A sum of squares for eight Majorana fermions with six couplings

The γᵢ are Hermitian, with γᵢγⱼ + γⱼγᵢ = 2δᵢⱼ, and act on 16 states, of both fermion parities. A string is a Hermitian product such as iγ₁γ₂, and squares to 1. Enclose the lowest eigenvalue E₀ of
  (a) H = −iγ₄γ₇ − 3iγ₄γ₈ − γ₁γ₂γ₃γ₄ + 2γ₁γ₃γ₄γ₆ − 2γ₁γ₃γ₆γ₈ + γ₁γ₅γ₆γ₇
  (b) H = 3iγ₄γ₇ + iγ₄γ₈ − γ₁γ₂γ₃γ₄ − γ₁γ₃γ₄γ₆ + 2γ₁γ₃γ₆γ₈ − 2γ₁γ₅γ₆γ₇
  (c) H = −iγ₄γ₇ − 2iγ₄γ₈ + 3γ₁γ₂γ₃γ₄ − 3γ₁γ₃γ₄γ₆ − 2γ₁γ₃γ₆γ₈ − γ₁γ₅γ₆γ₇

Bounds are rounded outwards (lower ones down, upper ones up). Unless stated otherwise, percentages come from the rounded numbers as printed.

(a) Giving each term its own lowest eigenvalue, E₀ ≥ −10. The aim is to write the energy as a constant plus squares A†A, whose means cannot be negative. Take
  A₁ = 4 − 5iγ₄γ₇ − 5γ₁γ₂γ₃γ₄ − 2γ₄γ₈ + 2iγ₁γ₃γ₄γ₆ − 4iγ₁γ₄γ₅γ₆ + 5γ₂γ₃γ₄γ₅γ₆γ₇
    A₁†A₁ = 115 − 40iγ₄γ₇ − 40γ₁γ₂γ₃γ₄ − 20iγ₇γ₈ + 20γ₁γ₃γ₆γ₇ + 90γ₁γ₅γ₆γ₇ + 20γ₁γ₂γ₃γ₈ − 20iγ₂γ₆
  A₂ = 9 − 6iγ₄γ₈ + 4γ₁γ₃γ₄γ₆ − 4γ₁γ₃γ₆γ₈ + γ₂γ₆ − γ₇γ₈ + iγ₁γ₃γ₆γ₇ − iγ₁γ₂γ₃γ₈
    A₂†A₂ = 153 − 108iγ₄γ₈ + 72γ₁γ₃γ₄γ₆ − 72γ₁γ₃γ₆γ₈ + 8iγ₂γ₆ + 8iγ₇γ₈ − 8γ₁γ₃γ₆γ₇ − 8γ₁γ₂γ₃γ₈ − 20iγ₄γ₇ − 20γ₁γ₂γ₃γ₄
Let W = 2A₁†A₁ + 5A₂†A₂, and compare it with the energy term by term:
operator | coefficient in W | in 180H
iγ₄γ₇ | 2·(−40) + 5·(−20) = −180 | −180
iγ₄γ₈ | 5·(−108) = −540 | −540
γ₁γ₂γ₃γ₄ | 2·(−40) + 5·(−20) = −180 | −180
γ₁γ₃γ₄γ₆ | 5·72 = 360 | 360
γ₁γ₃γ₆γ₈ | 5·(−72) = −360 | −360
γ₁γ₅γ₆γ₇ | 2·90 = 180 | 180
iγ₇γ₈ | 2·(−20) + 5·8 = 0 | 0
γ₁γ₃γ₆γ₇ | 2·20 + 5·(−8) = 0 | 0
γ₁γ₂γ₃γ₈ | 2·20 + 5·(−8) = 0 | 0
iγ₂γ₆ | 2·(−20) + 5·8 = 0 | 0
1 | 2·115 + 5·153 = 995 | 0
So 180H = W − 995. As ⟨W⟩ ≥ 0, E₀ ≥ −199/36 ≥ −5.5278.

For an upper bound, start from the uniform mixture with γ₁γ₅γ₆γ₇ = −1, γ₁γ₃γ₆γ₈ = 1. With c = cos θ and s = sin θ, U = exp(iθG/2) has U†PU = cP + i·sPG if P anticommutes with G. Apply U in turn for
  G = γ₁γ₃γ₄γ₆, c₁ = 3/5, s₁ = −4/5
  G = iγ₄γ₈, c₂ = 21/29, s₂ = −20/29
  G = γ₁γ₄γ₅γ₆, c₃ = 40/41, s₃ = −9/41
  G = iγ₂γ₃γ₄γ₅γ₆γ₇, c₄ = 40/41, s₄ = −9/41
Only products of the fixed strings have nonzero means in the starting state, so ⟨iγ₄γ₇⟩ = −s₃ = 9/41, ⟨iγ₄γ₈⟩ = −s₁c₃c₄ = 1280/1681, ⟨γ₁γ₂γ₃γ₄⟩ = −c₃s₄ = 360/1681, ⟨γ₁γ₃γ₄γ₆⟩ = c₁s₂c₃c₄ = −19200/48749, ⟨γ₁γ₃γ₆γ₈⟩ = c₁c₂ = 63/145, ⟨γ₁γ₅γ₆γ₇⟩ = −c₃c₄ = −1600/1681. This gives ⟨H⟩ = −9/41 − 3·(1280/1681) − 360/1681 + 2·(−19200/48749) − 2·(63/145) − 1600/1681 ≤ −5.3265.

Hence −5.5278 ≤ E₀ ≤ −5.3265, a gap of 3.8% of the trial energy's depth below the spectrum's mean (at 0). Numerically (uncertified) E₀ ≈ −5.4772, so the upper bound has 75% of the slack. Of the unrounded lower bound's slack in the ground state, in shares rounded to add up, the squares in turn hold 40%, 60%.

(b) Term by term, E₀ ≥ −10. Take
  A₁ = 4 + 3iγ₄γ₇ + iγ₄γ₈ − γ₁γ₂γ₃γ₄ − γ₁γ₃γ₄γ₆ − 2γ₃γ₅γ₇γ₈
    A₁² = 32 + 24iγ₄γ₇ + 8iγ₄γ₈ − 8γ₁γ₂γ₃γ₄ − 8γ₁γ₃γ₄γ₆ − 16γ₃γ₅γ₇γ₈
  A₂ = 1 + γ₁γ₃γ₆γ₈ − γ₁γ₅γ₆γ₇ + γ₃γ₅γ₇γ₈
    A₂² = 4 + 4γ₁γ₃γ₆γ₈ − 4γ₁γ₅γ₆γ₇ + 4γ₃γ₅γ₇γ₈
Let W = A₁² + 4A₂²:
operator | in W | in 8H
iγ₄γ₇ | 24 | 24
iγ₄γ₈ | 8 | 8
γ₁γ₂γ₃γ₄ | −8 | −8
γ₁γ₃γ₄γ₆ | −8 | −8
γ₁γ₃γ₆γ₈ | 4·4 = 16 | 16
γ₁γ₅γ₆γ₇ | 4·(−4) = −16 | −16
γ₃γ₅γ₇γ₈ | −16 + 4·4 = 0 | 0
1 | 32 + 4·4 = 48 | 0
So 8H = W − 48. Thus E₀ ≥ −6.

For an upper bound, start from the uniform mixture with γ₁γ₅γ₆γ₇ = 1, γ₁γ₃γ₆γ₈ = −1. Apply U in turn for
  G = γ₁γ₄γ₅γ₆, c₁ = 3/5, s₁ = −4/5
  G = iγ₂γ₃γ₄γ₅γ₆γ₇, c₂ = 15/17, s₂ = 8/17
  G = iγ₄γ₈, c₃ = 40/41, s₃ = −9/41
  G = γ₁γ₃γ₄γ₆, c₄ = 40/41, s₄ = −9/41
Then ⟨iγ₄γ₇⟩ = s₁c₃c₄ = −1280/1681, ⟨iγ₄γ₈⟩ = c₃s₄ = −360/1681, ⟨γ₁γ₂γ₃γ₄⟩ = c₁s₂c₃c₄ = 7680/28577, ⟨γ₁γ₃γ₄γ₆⟩ = −s₃ = 9/41, ⟨γ₁γ₃γ₆γ₈⟩ = −c₃c₄ = −1600/1681, ⟨γ₁γ₅γ₆γ₇⟩ = c₁c₂ = 9/17. This gives ⟨H⟩ = 3·(−1280/1681) − 360/1681 − 7680/28577 − 9/41 + 2·(−1600/1681) − 2·(9/17) ≤ −5.9492.

Hence −6 ≤ E₀ ≤ −5.9492, a gap of 0.85% of the trial energy's depth below the spectrum's mean (at 0). Numerically E₀ ≈ −6.0000, so the upper bound has all of the slack.

(c) Term by term, E₀ ≥ −12. Take
  A₁ = 6 + 9γ₁γ₂γ₃γ₄ − 4γ₂γ₆ − 2iγ₁γ₂γ₃γ₇ − 3iγ₁γ₂γ₃γ₈ + γ₃γ₅γ₇γ₈ + 2γ₂γ₃γ₄γ₅γ₆γ₇
    A₁†A₁ = 151 + 108γ₁γ₂γ₃γ₄ + 12γ₃γ₅γ₇γ₈ − 72γ₁γ₃γ₄γ₆ − 36iγ₄γ₇ − 54iγ₄γ₈ − 36γ₁γ₅γ₆γ₇ + 16γ₃γ₄γ₅γ₇ − 12iγ₁γ₄γ₅γ₆γ₇γ₈ − 4γ₂γ₄γ₆γ₈
  A₂ = (6 + 3i)γ₄γ₈ + (4 + 3i)γ₁γ₃γ₄γ₆ − 3γ₁γ₃γ₆γ₈ − 2γ₁γ₅γ₆γ₇
    A₂†A₂ = 83 − 66γ₁γ₃γ₆γ₈ − 36γ₁γ₃γ₄γ₆ + 12iγ₁γ₄γ₅γ₆γ₇γ₈ − 18iγ₄γ₈ − 16γ₃γ₄γ₅γ₇ − 12γ₃γ₅γ₇γ₈
Let W = A₁†A₁ + A₂†A₂:
operator | in W | in 36H
iγ₄γ₇ | −36 | −36
iγ₄γ₈ | −54 − 18 = −72 | −72
γ₁γ₂γ₃γ₄ | 108 | 108
γ₁γ₃γ₄γ₆ | −72 − 36 = −108 | −108
γ₁γ₃γ₆γ₈ | −66 | −72
γ₁γ₅γ₆γ₇ | −36 | −36
γ₃γ₅γ₇γ₈ | 12 − 12 = 0 | 0
γ₃γ₄γ₅γ₇ | 16 − 16 = 0 | 0
iγ₁γ₄γ₅γ₆γ₇γ₈ | −12 + 12 = 0 | 0
γ₂γ₄γ₆γ₈ | −4 | 0
1 | 151 + 83 = 234 | 0
So 36H = W − 234 − 6γ₁γ₃γ₆γ₈ + 4γ₂γ₄γ₆γ₈. As ⟨W⟩ ≥ 0 and no string's mean exceeds 1 in size, E₀ ≥ (−234 − 6 − 4)/36 = −61/9 ≥ −6.7778.

For an upper bound, start from the uniform mixture with γ₁γ₂γ₃γ₄ = −1, γ₁γ₃γ₆γ₈ = 1. Apply U in turn for
  G = iγ₄γ₈, c₁ = 15/17, s₁ = 8/17
  G = γ₁γ₂γ₃γ₈, c₂ = 12/13, s₂ = 5/13
  G = γ₁γ₂γ₃γ₇, c₃ = 24/25, s₃ = 7/25
Then ⟨iγ₄γ₇⟩ = c₁c₂s₃ = 252/1105, ⟨iγ₄γ₈⟩ = c₁s₂ = 75/221, ⟨γ₁γ₂γ₃γ₄⟩ = −c₁c₂c₃ = −864/1105, ⟨γ₁γ₃γ₄γ₆⟩ = s₁ = 8/17, ⟨γ₁γ₃γ₆γ₈⟩ = c₁c₂ = 180/221, ⟨γ₁γ₅γ₆γ₇⟩ = 0. This gives ⟨H⟩ = −252/1105 − 2·(75/221) + 3·(−864/1105) − 3·(8/17) − 2·(180/221) = −6954/1105 ≤ −6.2932.

Hence −6.7778 ≤ E₀ ≤ −6.2932, a gap of 7.7% of the trial energy's depth below the spectrum's mean (at 0). Numerically E₀ ≈ −6.5650, so the upper bound has 56% of the slack. The squares hold 38%, 31%, and the leftover terms 31%.